Building the Kantorovich potential of four electrons on 9 sites of a triangular lattice

A finite lattice model has four electrons, at most two per site. Along two unit vectors at 60°, the sites are A (1,0), B (2,0), C (3,0), D (0,1), E (1,1), F (2,1), G (3,1), H (0,2), J (1,2):

   A B C
  D E F G
   H J

The Coulomb pair energy 100/r is rounded to w = 100, 58, 50, 38, 33 at squared distances r² = 1, 3, 4, 7, 9. A pair on one site has w = 200. The mean occupations are ρ = A 1, B 0.4, C 0.2, D 0.4, E 0.4, F 0.2, G 1, H 0.2, J 0.2. A plan is a mixture of configurations (lists of occupied sites) with these means, and V is the least mean repulsion of any plan. No quantum state with these occupations has less.

The pair energies are
    A   B   C   D   E   F   G   H   J
A 200 100  50 100 100  58  38  58  50
B     200 100  58 100 100  58  50  58
C         200  38  58 100 100  38  50
D             200 100  50  33 100  58
E                 200 100  50 100 100
F                     200 100  58 100
G                         200  38  58
H                             200 100
J                                 200

Given any potential u on the sites, call a configuration's repulsion minus its sum of u its net energy. If c is the lowest of the 414 net energies, averaging gives V ≥ c + Σ u_i ρ_i. Start from the Fermi–Amaldi potential, 3/4 of Σ_j w_ij ρ_j, rounded: u = A 301, B 272, C 230, D 244, E 286, F 262, G 265, H 206, J 213. The lowest is ABGH, with c = 342 − 301 − 272 − 265 − 206 = −702, so V ≥ −702 + 1069 = 367.

If every lowest configuration has at most k electrons in a set S, but ρ(S) > k, raising u on S by δ gains δ(ρ(S) − k), until a fuller configuration ties. Each step scans many sets for an S with a large gain. It lists the configurations that are lowest, then one that ties with them soonest and its present net energy. A site written twice counts double, and is raised by 2δ.
1. S = CDEJ has ρ = 1.2 but gets none from ABGH. ABDG has 1 there, at 387 − 301 − 272 − 244 − 265 = −695, so δ = 7. Now u = (301, 272, 237, 251, 293, 262, 265, 206, 220), c = −702, V ≥ 375.4.
2. S = EFJ has ρ = 0.8 but gets none from ABDG, ABGH. ACEG has 1 there, at 396 − 301 − 237 − 293 − 265 = −700, so δ = 2. Now u = (301, 272, 237, 251, 295, 264, 265, 206, 222), c = −702, V ≥ 377.
3. S = BEFJ has ρ = 1.2 but gets 1 from ABDG, ABGH, ACEG, ADFG, ADGJ. ABGJ has 2 there, at 362 − 301 − 272 − 265 − 222 = −698, so δ = 4. Now u = (301, 276, 237, 251, 299, 268, 265, 206, 226), c = −706, V ≥ 377.8.
4. S = ABDEEFHJ has ρ = 3.2 but gets 3 from ABDG, ABGH, ABGJ, ACEG, ADFG, ADGJ. ABEG has 4 there, at 446 − 301 − 276 − 299 − 265 = −695, so δ = 11. Now u = (312, 287, 237, 262, 321, 279, 265, 217, 237), c = −739, V ≥ 380.

The lowest configurations can now be mixed into ρ, and such a plan attains the bound:
probability | configuration | repulsion | sum of u
0.2 | ABDG | 100 + 100 + 38 + 58 + 58 + 33 = 387 | 1126
0.2 | ABGH | 100 + 38 + 58 + 58 + 50 + 38 = 342 | 1081
0.2 | ACEG | 50 + 100 + 38 + 58 + 100 + 50 = 396 | 1135
0.2 | ADFG | 100 + 58 + 38 + 50 + 33 + 100 = 379 | 1118
0.2 | AEGJ | 100 + 38 + 50 + 50 + 100 + 58 = 396 | 1135
Hence V = 0.2·387 + 0.2·342 + 0.2·396 + 0.2·379 + 0.2·396 = 380, which is 332.88 below the mean field, ½Σ_ij w_ij ρ_i ρ_j = 712.88. Relative to that 332.88, the gap was 3.9% initially, 1.4% after step 1, 0.90% after step 2 and 0.66% after step 3.

Other starting points would have given:
trial potential | u, rounded | lowest | V ≥ | gap
zero | 0, 0, 0, 0, 0, 0, 0, 0, 0 | ACGH | 322 | 17%
the Hartree potential Σ_j w_ij ρ_j | 401, 363, 306, 325, 382, 350, 354, 275, 284 | ABDG | 370 | 3.0%
the potential of ρ less the one unit of charge nearest the site (its own first) | 201, 223, 186, 185, 242, 230, 154, 155, 164 | ACFH | 352 | 8.4%